How much frustration a ferromagnet on an eight-coordinated cubic net survives, J = (−1, J₂)

Spins 1/2 sit on an infinite eight-coordinated cubic net. Its 3D cell has six sites (A1 to A6), and A2(−1,0,0) is A2 shifted by (−1,0,0) cells. Each cell's 24 bonds form two symmetry classes:
class 1, J₁ = −1: A1–A2(−1,0,0), A1–A3(−1,−1,−1), A1–A4(0,0,−1), A1–A5(0,1,0), A2–A3(0,0,−1), A2–A5(1,1,1), A2–A6(0,1,0), A3–A4(0,1,0), A3–A6(−1,0,0), A4–A5(−1,0,0), A4–A6(−1,−1,−1), A5–A6(0,0,−1) (making a connected net)
class 2, J₂ > 0: A1–A2, A1–A3, A1–A4, A1–A5, A2–A3, A2–A5, A2–A6, A3–A4, A3–A6, A4–A5, A4–A6, A5–A6 (making octahedra)
H = Σ J Sᵢ·Sⱼ counts each bond once, with ħ = 1. Bound J₂*, the largest J₂ at which the fully polarized state is a ground state.

Bounds are rounded outwards (lower ones down, upper ones up). Gaps come from the printed bounds.

Let p₁, p₂ average the singlet projector Π = 1/4 − S·S by class. A cell's energy exceeds the polarized state's by 12p₁ − 12J₂p₂. Three spins obey aΠ₁₂ + bΠ₂₃ ≥ Π₁₃/(1/a + 1/b) for a, b > 0, like conductances in series. The path A1–A4(0,0,−1)–A3(0,−1,−1)–A1(1,0,0)–A2 spans a class-2 bond. Sharing each ferromagnetic coupling among that path's symmetry copies gives 1/4 to each of its four class-1 bonds. So J₂* ≥ 1/(4 × 4) = 1/16.

To test a magnon, tilt the spins by small angles proportional to u = −3, −4, 3, 4, 3, −3 on A1, A2, A3, A4, A5, A6, changing sign with each step along the third axis. A bond's Π is then proportional to (Δu)², and by class Σ(Δu)² is 8 × 1² + 2 × 6² = 80 and 4 × 1² + 4 × 6² + 4 × 7² = 344. So J₂* ≤ 80/344 = 10/43 < 0.233.

Each of these optimized states lies below the polarized one for J₂ over its entry, by interval arithmetic.
state | J₂* ≤
one magnon, with Bloch phases (90°, 90°, 90°) per cell | 0.090
24 unentangled spins, repeated by (1,1,2) (1,−1,0) (0,1,−1), with p₂ = 0.38 | 0.090
one 14-site and one 10-site cluster, repeated by (1,1,2) (1,−1,0) (0,1,−1), with p₂ = 0.38 | 0.089
one 14-site and one 10-site cluster joined by six 4-site gates, repeated by (1,1,2) (1,−1,0) (0,1,−1), with p₂ = 0.38 | 0.089
A search for compact bound states of two, three or four magnons found none that beats one magnon.

Spread the coefficients of 12p₁ − 12J₂p₂ over a cluster to make an operator W, perhaps with added terms whose weights cancel over equivalent places. If W ≥ 0, then summing its symmetry copies shows that no state lies below the polarized one, so J₂* ≥ J₂. Here are three of 3 clusters tried:
I, a square with two of its 20 neighbours: A1, A2, A3(0,0,−1), A4(0,0,−1), A1(1,0,0), A3(0,−1,−1)
II, A1 with four of its eight neighbours and four further sites: A1, A2(−1,0,0), A4(0,0,−1), A5(0,1,0), A3(−1,−1,−1), A2(−1,0,−1), A3(−1,0,−1), A4(−1,0,−1), A5(−1,0,−1)
III, a class-2 square with eight of its 18 neighbours and two further sites: A1, A2, A6, A4, A1(1,0,0), A1(0,0,1), A2(−1,0,0), A2(0,−1,0), A4(0,0,−1), A6(0,1,0), A4(1,1,1), A6(−1,−1,−1), A3(0,−1,−1), A5(0,1,1)
The table has the best J₂ at which a search by Newton's method certified each, to 0.001, with the number of free weights in brackets.
cluster | sites | equal weights | tuned weights | added pair terms | added four-site terms | gap relative to 0.089 | seconds
I | 6 | 0.057 | 0.062 (2) | 0.062 (3) | none free | 30% | 0.2
II | 9 | 0.062 | 0.062 (1) | 0.062 (2) | none free | 30% | 0.2
III | 14 | 0.062 | 0.062 (1) | 0.062 (3) | not run | 30% | 2

At J₂ = 0.062, number the sites of I from 1 to 6 and share out these weights evenly:
Π, class 1, total 12: 3 over 1–4, 2–3; 6 over 2–5, 4–6; 3 over 5–6
Π, class 2, total −0.744: −0.744 over 1–2, 3–4
Interval Cholesky factorization proves W ≥ 0.0027 outside the polarized multiplet, where it vanishes, so J₂* ≥ 0.062.

No cluster here improves on the 0.0625 found by hand. So 0.062 ≤ J₂* ≤ 0.089.